Free energy of the Ising antiferromagnet on the bilayer honeycomb lattice

The infinite bilayer honeycomb lattice has sites A, B, C and D in each cell (x,y). The bonds are A–B, A–C, A–C(−1,0), A–C(0,−1), B–D, B–D(−1,0), B–D(0,−1), C–D and their translates, where a bare letter means cell 0. Each site has a spin + or −, and δᵢⱼ is 1 for equal spins and 0 otherwise. The Boltzmann weight has a factor (3/5)^δᵢⱼ for each bond. Up to a shift of the energy's zero, that is H = −ΣJσᵢσⱼ with βJ = −0.255. Z sums these weights on a box of N sites with free boundaries. Bound p = lim (ln Z)/N, which is −βf per site.

Bounds are rounded outwards (lower ones down, upper ones up). Gaps and percentages come from the printed numbers.

Give the states +, − independent probabilities (2/5, 3/5) on A and D; (3/5, 2/5) on B and C. By Gibbs–Bogoliubov, p is at least any state's entropy plus its mean log weight, here 0.6730 + (24/25) ln(3/5), so p ≥ 0.1826.

Order the sites by y, then x, then letter, and write the weight as a product of one factor W per site, which depends on that site and on a few earlier ones, its shield. Summing over the last site turns its W into a number R(shield), and so on backwards, so each site multiplies Z by between min R and max R. Moving a positive factor from some sites in one W to their translates in another leaves p unchanged, and can make R more even. Each site is numbered 0, and its shield 1, 2, … is the first k of its list, but always includes those before the semicolon, with which it interacts.
A: C(−1,0), C(0,−1); D(−1,0), D(0,−1), C(1,−1), D(1,−1), C(2,−1), D(2,−1), C(3,−1), C(−2,0)
B: A, D(−1,0), D(0,−1); D(1,−1), C(1,−1), D(2,−1), C(−1,0), C(2,−1), D(3,−1), D(−2,0)
C: A; B, C(1,−1), D(1,−1), C(−1,0), C(2,−1), D(−1,0), D(2,−1), C(3,−1), C(−2,0)
D: C, B; D(1,−1), C(1,−1), D(−1,0), D(2,−1), C(−1,0), C(2,−1), D(3,−1), D(−2,0)
Shield states are listed up to reversing all spins.

With nothing moved, only the sites that interact with site 0 matter.
A: W = (3/5)^(δ₀₁ + δ₀₂), so R(++) = 9/25 + 1 = 34/25, R(+−) = 2×3/5 = 6/5.
B: W = (3/5)^(δ₀₁ + δ₀₂ + δ₀₃), so R(+++) = 27/125 + 1 = 152/125, R(++−) = R(+−+) = R(+−−) = 9/25 + 3/5 = 24/25.
C: W = (3/5)^δ₀₁, and R = 3/5 + 1 = 8/5 always.
D: W = (3/5)^(δ₀₁ + δ₀₂), so R(++) = 9/25 + 1 = 34/25, R(+−) = 2×3/5 = 6/5.
Hence 6/5 × 24/25 × 8/5 × 6/5 ≤ e^(4p) ≤ 34/25 × 152/125 × 8/5 × 34/25, and 0.198 ≤ p ≤ 0.321.

At k = 2, move factors from 1,2 of D to 0,2 of C.
A: W = (3/5)^(δ₀₁ + δ₀₂), so R(++) = 9/25 + 1 = 34/25, R(+−) = 2×3/5 = 6/5.
B: W = (3/5)^(δ₀₁ + δ₀₂ + δ₀₃), so R(+++) = 27/125 + 1 = 152/125, R(++−) = R(+−+) = R(+−−) = 9/25 + 3/5 = 24/25.
C: W = (3/5)^δ₀₁ · (8/7)^δ₀₂, so R(++) = 24/35 + 1 = 59/35, R(+−) = 3/5 + 8/7 = 61/35.
D: W = (3/5)^(δ₀₁ + δ₀₂) · (7/8)^δ₁₂, so R(++) = 63/200 + 7/8 = 119/100, R(+−) = 2×3/5 = 6/5.
Hence 6/5 × 24/25 × 59/35 × 119/100 ≤ e^(4p) ≤ 34/25 × 152/125 × 61/35 × 6/5, and 0.209 ≤ p ≤ 0.311.

At k = 3, move factors from 1,2 of A to 0,3 of C; 1,3 of A to 1,0 of D; 1,2 of B to 0,3 of A; 2,3 of B to 0,3 of D and 1,2 of D to 0,2 of C.
A: W = (3/5)^(δ₀₁ + δ₀₂) · (7/8)^δ₁₂ · (31/30)^δ₁₃ · (9/8)^δ₀₃, so R(+++) = 0.366 + 0.904 = 1.270, R(++−) = 0.315 + 0.984 = 1.299, R(+−+) = 0.698 + 0.620 = 1.318, R(+−−) = 0.600 + 0.675 = 1.275.
B: W = (3/5)^(δ₀₁ + δ₀₂ + δ₀₃) · (8/9)^(δ₁₂ + δ₂₃), so R(+++) = 0.1707 + 0.7901 = 0.9608, R(++−) = R(+−−) = 0.3200 + 0.5333 = 0.8533, R(+−+) = 0.3600 + 0.6000 = 0.9600.
C: W = (3/5)^δ₀₁ · (8/7)^δ₀₃ · (10/9)^δ₀₂, so R(+++) = 16/21 + 1 = 37/21, R(++−) = 2/3 + 8/7 = 38/21, R(+−+) = 24/35 + 10/9 = 566/315, R(+−−) = 3/5 + 80/63 = 589/315.
D: W = (3/5)^(δ₀₁ + δ₀₂) · (30/31)^δ₀₁ · (9/8)^δ₀₃ · (9/10)^δ₁₂, so R(+++) = 0.353 + 0.900 = 1.253, R(++−) = 0.3135 + 1.0125 = 1.326, R(+−+) = 0.653 + 0.600 = 1.253, R(+−−) = 0.581 + 0.675 = 1.256.
Hence, rounding outwards, 1.270 × 0.8533 × 37/21 × 1.252 ≤ e^(4p) ≤ 1.318 × 0.9608 × 589/315 × 1.327, and 0.217 ≤ p ≤ 0.287.

At k = 4, move factors from 1,2 of A to 0,3 of C; 1,3 of A to 1,0 of D; 1,2 of B to 0,3 of A; 1,3 of B to 0,4 of A; 2,3 of B to 0,3 of D; 1,2 of C to 1,0 of B; 1,2 of D to 0,2 of C and 1,3 of D to 0,4 of C.
A: W = (3/5)^(δ₀₁ + δ₀₂) · (15/17)^(−δ₀₃ − δ₀₄ + δ₁₂) · (19/18)^δ₁₃, so R(++++) = 0.431 + 0.931 = 1.362, R(+++−) = R(+−+−) = 0.380 + 1.056 = 1.436, R(++−+) = R(+−−+) = 0.360 + 1 = 1.360, R(++−−) = 0.318 + 1.133 = 1.451, R(+−++) = 0.8135 + 0.6333 ≈ 1.447, R(+−−−) = 0.600 + 0.771 = 1.371.
B: W = (3/5)^(δ₀₁ + δ₀₂ + δ₀₃) · (15/17)^(δ₁₂ + δ₁₃) · (8/9)^δ₂₃ · (38/39)^δ₀₁, so R(++++) = R(+++−) = 0.14565 + 0.69204 ≈ 0.8377, R(+−−+) = R(+−−−) = 0.5197 + 0.3200 = 0.8397, and otherwise R = 0.8389.
C: W = (3/5)^δ₀₁ · (17/15)^δ₀₃ · (39/38)^δ₁₂ · (8/7)^δ₀₂ · (31/32)^δ₀₄, so R(++++) = 1.799, R(+++−) = 1.792, R(++−+) = 1.845, R(++−−) = 1.831, R(+−++) = 1.802, R(+−+−) = 0.680 + 1.107 = 1.787, R(+−−+) = 0.581 + 1.295 = 1.876, R(+−−−) = 1.855.
D: W = (3/5)^(δ₀₁ + δ₀₂) · (18/19)^δ₀₁ · (9/8)^δ₀₃ · (7/8)^δ₁₂ · (32/31)^δ₁₃, so R(++++) = R(+++−) = 0.347 + 0.903 = 1.250, R(++−+) = R(++−−) = 0.2984 + 0.9844 ≈ 1.283, R(+−++) = R(+−+−) = 0.660 + 0.619 = 1.279, R(+−−+) = R(+−−−) = 0.568 + 0.675 = 1.243.
Hence, rounding outwards, 1.360 × 0.8376 × 1.787 × 1.243 ≤ e^(4p) ≤ 1.451 × 0.8397 × 1.877 × 1.283, and 0.232 ≤ p ≤ 0.270.

Next, arbitrary moved factors are optimized for each side separately, the lower one by a local search. The upper bound is then the Markov entropy decomposition, which replaces the entropy per site by that of a site given its shield. Gaps are relative to Δ = p − 0.1823, the gain over uniformly random states, which is 0.0681 at the midpoint of the best bounds.
k | shield states | p ≥ | p ≤ | gap/Δ | time
1 | 9 | 0.206 | 0.321 | 169% | 0.2 s
2 | 10 | 0.216 | 0.308 | 135% | 0.2 s
3 | 16 | 0.226 | 0.277 | 75% | 0.2 s
4 | 32 | 0.243 | 0.258 | 22% | 0.2 s
6 | 128 | 0.2482 | 0.2527 | 6.6% | 0.4 s
8 | 512 | 0.25009 | 0.25077 | 1.0% | 2 s
10 | 2,048 | 0.25018 | 0.25068 | 0.73% | 25 s

The Bethe approximation, 0.2469, lies 4.8% of Δ below the best lower bound. At k = 8, the upper bound is 0.321 with nothing moved, no better with one-site factors, 0.25103 with pairs, no better with triples and 0.25077 with four-site factors, as with all factors.

The local distribution that attains the k = 10 upper bound has, uncertified, ⟨δᵢⱼ⟩ = 0.358, against 0.480 in the product state. With the weight (3/5)^(δᵢⱼ) changed to w^(δᵢⱼ), w = 4/7 gives p ≤ 0.21659 and w = 63/100 gives p ≤ 0.28647. As p is convex in ln w, with slope 2⟨δᵢⱼ⟩, chords to p ≥ 0.25018 prove 0.344 ≤ ⟨δᵢⱼ⟩ ≤ 0.372, averaged over bonds. For the entropy s = p − 2⟨δᵢⱼ⟩ ln(3/5) that means 0.601 ≤ s ≤ 0.631, out of ln 2 = 0.693.